A moment bootstrap for the ionic Hubbard model on the honeycomb lattice at n = 1

Spin-½ electrons move on an infinite two-dimensional lattice with sites A and B in each cell. Each cell's bonds, with the far end's cell offset in brackets, are A–B, B–A(1,0), B–A(0,1). Each site has three bonds.

  H = −Σ_bonds t T_ij + Σ_sites [(U/2) q_i² + ε q_i],

with T_ij = Σ_σ (c†_iσ c_jσ + h.c.) and q_i = n_i − 1. Here t = 1 and U = 12; ε = −1 on A; ε = 1 on B. There is n = 1 electron per site, and e is the ground-state energy per site. Which families of operators raise the lower bound on e most?

Bounds on e are rounded outwards (lower ones down, upper ones up). Gaps and percentages come from the rounded bounds.

For any operators O_a, the matrix ⟨O_a† O_b⟩ is positive semidefinite. The expectation values (moments) of a ground state averaged over the symmetries of H, particle–hole included, obey this. So the least energy of all symmetric moments that do, and that have the given density, is a lower bound, which a sum of squares certifies. Sites are named by position, so B10 is site B of cell (1,0). The equations of motion
  [c↑(A11), H] = −[c↑(B01) + c↑(B10) + c↑(A11) + c↑(B11)] + 12(n↓(A11) − ½) c↑(A11),
  [c↑(B00), H] = −[c↑(A00) + c↑(A01) + c↑(A10)] + c↑(B00) + 12(n↓(B00) − ½) c↑(B00)
suggest which O to try.

Positive density matrices on single bonds, kept throughout, give e ≥ −1.2631. At that optimum the amplitudes g = ⟨c†_i↑ c_j↑⟩ around site A have Σg² = 3 × 0.357² ≈ 0.382, above Pauli's limit ⟨n↑⟩(1 − ⟨n↑⟩) = 0.521 × 0.479 ≈ 0.250. Operators are taken from windows: those of radius 0 to 3, counted in bonds, around the sites A00 B00 A01 hold 3, 8, 17 and 28 sites. Taking as O every c_i and c†_i in the largest window gives −1.1449. That optimum has Σg² = 3 × 0.2647² ≈ 0.210. The site is empty, spin up, spin down or doubly occupied with probabilities 0.0273, 0.4612, 0.4612 and 0.0503, for which Cauchy–Schwarz allows 0.4612(√0.0273 + √0.0503)² ≈ 0.070, so no state has these moments. Adding b_iσ = (2n_i,−σ − 1)c_iσ gives −0.4571. With windows of radius 0, 1, 2 and 3 this bound is −0.6883, −0.4590, −0.4572 and −0.4571.

Upper bounds come from trial states. Uncorrelated sites, filled at random so as to minimize just the on-site terms, have energy 0. A Hartree–Fock state (local spins up to 0.48, hardly any net spin) gives e ≤ −0.2526. Separate strips holding 11/12 of the bonds, in matrix-product states of bond dimension 120, give e ≤ −0.2806. A gap is the distance from a lower bound to −0.2806, relative to the energy 0.2806 gained over the uncorrelated sites.

Each round now tries every remaining family and keeps the best. One-site operators fill the window of radius 3, and the others that of radius 2, which has 19 bonds. Here a pair i, j is a bond; a triple i, j, k is any three connected sites; l is two bonds from i; S is the spin. Adjoints and all spin components are included. The 4-site ρ is the density matrix of the sites A00 B00 A01 A10. A ground state also has ⟨[H, O]⟩ = 0, which is tried for number-conserving O of low degree whose equation needs no new moments. Trials above a size limit were skipped. Each entry is the rise of the rounded lower bound, in percent of the distance 0.1765 from −0.4571 to the upper bound, and 0 stands for anything under 0.05.
family | new moments at first | round 1 | round 2 | round 3 | round 4
{n_i, n_i², S_i, c†_i c_j} | 184 | 0 | 0 | 0 | 0
{c_i c_i, c_i c_j} | 64 | 0 | 0 | 0 | 0
q_i c_j | 121 | 15.2 | 0.3 | 0.2 | not tried
S_i c_j | 162 | 55.2 | kept | kept | kept
c†_i c_j c_j | 121 | 2.0 | 0.2 | 0.1 | not tried
S_i S_j | 41 | 0 | 0 | 0 | 0
S_i b_j | 162 | 45.9 | 9.8 | kept | kept
q_i b_j | 121 | 10.9 | 0.2 | 0.1 | not tried
c†_i c_j c_k | 1523 | 7.0 | not tried | not tried | not tried
S_i c_l | 394 | 10.9 | 6.1 | 6.2 | kept
4-site ρ | 195 | 34.9 | 2.6 | 3.3 | 0.6
⟨[H, O]⟩ = 0 | 0 | 0 | 0.1 | 0 | 0
Most of what S_i b_j offered in round 1 is also supplied by S_i c_j. Most of what 4-site ρ offered in round 1 is also supplied by S_i c_j.

In the ladder each row adds to those above it. The last columns are some uncertified means at one optimum. Sums and limits use their unrounded values.
added | moments | largest matrix | seconds for this solve alone | lower bound | gap | q_i² on A | q_i on A | q_i² on B | T_ij | S_i·S_j | Σg² | its Cauchy–Schwarz limit
bonds only | 10 | 4 | <0.1 | −1.2631 | 350% | 0.153 | 0.041 | 0.153 | 1.426 | −0.635 | 0.382 | 0.127
c_i | 27 | 28 | <0.1 | −1.1449 | 308% | 0.078 | 0.023 | 0.078 | 1.059 | −0.692 | 0.210 | 0.070
b_i | 65 | 56 | <0.1 | −0.4571 | 63% | 0.065 | 0.020 | 0.065 | 0.550 | −0.541 | 0.057 | 0.059
S_i c_j | 227 | 94 | 0.5 | −0.3596 | 28% | 0.060 | 0.018 | 0.060 | 0.467 | −0.372 | 0.041 | 0.055
S_i b_j | 514 | 132 | 2 | −0.3423 | 22% | 0.057 | 0.017 | 0.057 | 0.446 | −0.388 | 0.037 | 0.053
S_i c_l | 1359 | 194 | 11 | −0.3313 | 18% | 0.056 | 0.017 | 0.056 | 0.435 | −0.367 | 0.035 | 0.052
4-site ρ | 1527 | 194 | 12 | −0.3302 | 18% | 0.056 | 0.016 | 0.056 | 0.433 | −0.365 | 0.035 | 0.052
A spin with three neighbours has Σ_j S_i·S_j ≥ −1.25. In the row 'b_i', site A holds a spin with probability 0.935, which allows −1.169, yet the sum is −1.624. The later rows respect this to 0.01 at that site.

From the bound −0.3302 after round 4, leaving out c_i costs 0.0184; S_i b_j costs 0.0174; S_i c_j costs 0.0143; b_i costs 0.0103; S_i c_l costs 0.0062; 4-site ρ costs 0.0011.

The gap 0.0496 of the best bound splits among the terms of H by the difference of their uncertified means:
term | coefficient per site | mean in the bound | in the best trial state | part of the gap
q_i² on A | 3 | 0.0560 | 0.0458 | −0.0306
q_i on A | −0.5 | 0.0164 | 0.0136 | 0.0014
q_i² on B | 3 | 0.0560 | 0.0458 | −0.0306
q_i on B | 0.5 | −0.0164 | −0.0136 | 0.0014
T_ij | −1.5 | 0.4331 | 0.3612 | 0.1079
These approximate parts add up to 0.0495.

Result: −0.3302 ≤ e ≤ −0.2806, a gap of 18%. The best mean-field energy found, −0.2526, is too high by 0.0280 to 0.0776.